Bounds on ground-state correlations in the infinite-U Hubbard model on the frustrated diamond chain at n = 1/2

Spin-½ electrons move on an infinite one-dimensional lattice with sites A, B and C in each cell, and the operators c are projected so that no site is doubly occupied. Each cell's bonds, with the far end's cell offset in brackets, are of two types:
  α (sides): A–B, A–C, B–A(1), C–A(1), with t = 1
  β (short diagonals): B–C, with t = −1
Coordination numbers are 4 for A, and 3 for B and C.

  H = −Σ_bonds t T_ij,

with T_ij = Σ_σ (c†_iσ c_jσ + h.c.) and n_i = n_i↑ + n_i↓. There are n = 1/2 electrons per site, or 3/2 per cell, and e is the ground-state energy per site. What can be proved about ⟨S(B0)·S(C0)⟩ and ⟨n(A0)⟩, with S_i the spin at i, and about other local means, in any ground state averaged over the translations and point symmetries of H? Sites are named by position, so B1 is site B of cell 1.

Bounds and proved ranges are rounded outwards (lower ends down, upper ends up). Percentages and ratios come from the printed numbers.

Averaging also over spin rotations changes none of the means bounded here. The state's expectation values (moments) have the given density, and obey four more kinds of constraint. Minimizing and maximizing a mean over all symmetric moments that do so is a semidefinite program, whose dual certifies the range.

Positivity: ⟨O†O⟩ ≥ 0 for every O on one bond, and for all linear combinations of the following. Operators are taken from windows: those of radius 0 to 5, counted in bonds, around the sites A0 B0 hold 2, 6, 9, 12, 15 and 18 sites. The largest supplies c_i. That of radius 1 supplies S_i; n_i; c†_i c_j; c_i c_j; ñ_i c_j; S_i c_j; S_i S_j; S_i c_l; ñ_i c_l. Here a pair i, j is a bond; l is two bonds from i; ñ_i = n_i − 2/3. Adjoints and all spin components are included. Positivity is also imposed for all O on the sites B0 C0 A1 B1 C1. These involve 548 moments and give e ≥ −0.7355.

Energy: a ground state lies below every trial state. Uncorrelated sites, filled at random, have energy 0. A Fermi sea with one fixed spin direction on each site (a net spin of 0.25 per site) gives e ≤ −0.6986. Matrix-product states of bond dimension 16, 40 and 100 give e ≤ −0.7007, −0.7030 and −0.7031. So the moments' energy is held below −0.7031.

Stationarity: ⟨[H, O]⟩ = 0 for every number-conserving O. A search among O of low degree gave 13 independent equations with no new moments, raising the bound to −0.7353. An example follows. We write S_ij = ½ c†_i σ c_j + h.c. (σ being the Pauli matrices).
O = Σ_σ c†_iσ c_jσ − h.c., with i = B1, j = A1, gives after merging equivalent terms
  −2⟨n(A1)⟩ + 2⟨n(B1)⟩ + ⟨T(A1,B1)⟩ + ⟨T(B1,C1)⟩ − ⟨T(A1,A2)⟩ + ⟨T(B0,B1)⟩ + ⟨T(C0,B1)⟩ − 0.5⟨n(A1) T(B1,C1)⟩ − 0.5⟨n(B1) T(A1,C1)⟩ + 2⟨S(A1)·S(B1,C1)⟩ + 2⟨S(B1)·S(A1,C1)⟩ + 0.5⟨n(B1) T(A1,A2)⟩ − 2⟨S(B1)·S(A1,A2)⟩ − 0.5⟨n(A1) T(B0,B1)⟩ + 2⟨S(A1)·S(B0,B1)⟩ − 0.5⟨n(A1) T(C0,B1)⟩ + 2⟨S(A1)·S(C0,B1)⟩ = 0.
Without stationarity, the moments found at the lowest and highest ⟨S(B0)·S(C0)⟩ make it 0.05 and 0.45.

Stability: the state is a ground state of H − μN for some chemical potential μ, so ⟨O†[H − μN, O]⟩ ≥ 0. This is imposed for linear combinations of one-site operators from the window of radius 1. Since μ is unknown, they have to conserve N. For Hermitian O it is the sum rule ⟨[O, [H, O]]⟩ ≥ 0:
  O = n(B0) gives 2⟨T(A0,B0)⟩ − ⟨T(B0,C0)⟩ ≥ 0.

The table has the proved ranges as constraints are added, and then as some are weakened again.
constraints | ⟨S(B0)·S(C0)⟩ | ⟨n(A0)⟩ | seconds
single bonds and energy | −0.526 to 0.176 | 0.052 to 0.948 | <0.1
positivity and energy | −0.080 to 0.084 | 0.276 to 0.676 | 3
+ stationarity | −0.068 to 0.069 | 0.302 to 0.612 | 3
+ stability | −0.068 to 0.069 | 0.302 to 0.612 | 3
no energy ceiling | −0.438 to 0.149 | 0.057 to 0.918 | 3
no energy ceiling and no stability | −0.438 to 0.149 | 0.053 to 0.959 | 3
For ⟨S(B0)·S(C0)⟩, stationarity narrows the range by 16%. With no ceiling it is 4.3 times as wide. For ⟨n(A0)⟩, stationarity narrows the range by 23%. With no ceiling it is 2.8 times as wide.

With all constraints, the proved ranges are these, beside uncertified values.
mean | bonds apart | proved range | best trial state | mean field
⟨n(A0)⟩ | 0 | 0.302 to 0.612 | 0.442 | 0.406
⟨n(B0)⟩ | 0 | 0.444 to 0.599 | 0.529 | 0.547
⟨T(B0,C0)⟩ | 1 | −0.783 to −0.029 | −0.471 | −0.571
⟨T(A0,B0)⟩ | 1 | 0.331 to 0.520 | 0.410 | 0.381
⟨T(B0,B1)⟩ | 2 | −0.301 to 0.563 | 0.137 | 0.115
⟨T(A0,A1)⟩ | 2 | 0.097 to 0.524 | 0.313 | 0.321
⟨S(B0)·S(C0)⟩ | 1 | −0.068 to 0.069 | 0.039 | 0.054
⟨S(A0)·S(B0)⟩ | 1 | −0.036 to 0.060 | 0.033 | 0.046
⟨S(A0)·S(A1)⟩ | 2 | −0.236 to 0.064 | −0.010 | 0.035
⟨S(B0)·S(B1)⟩ | 2 | −0.197 to 0.095 | 0.043 | 0.074
⟨n(A0) n(B0)⟩ | 1 | 0.147 to 0.246 | 0.186 | 0.186
⟨n(B0) n(C0)⟩ | 1 | 0.157 to 0.288 | 0.216 | 0.218
⟨n(A0) n(A1)⟩ | 2 | 0.017 to 0.389 | 0.178 | 0.139
⟨n(B0) n(C1)⟩ | 2 | 0.117 to 0.381 | 0.265 | 0.296

The sign of the spin correlation is left open for ⟨S(B0)·S(C0)⟩, ⟨S(A0)·S(B0)⟩, ⟨S(A0)·S(A1)⟩ and ⟨S(B0)·S(B1)⟩. The ranges exclude none of the mean-field values. The energy itself is known to 4.6% of the 0.7031 gained over the uncorrelated sites: −0.7353 ≤ e ≤ −0.7031.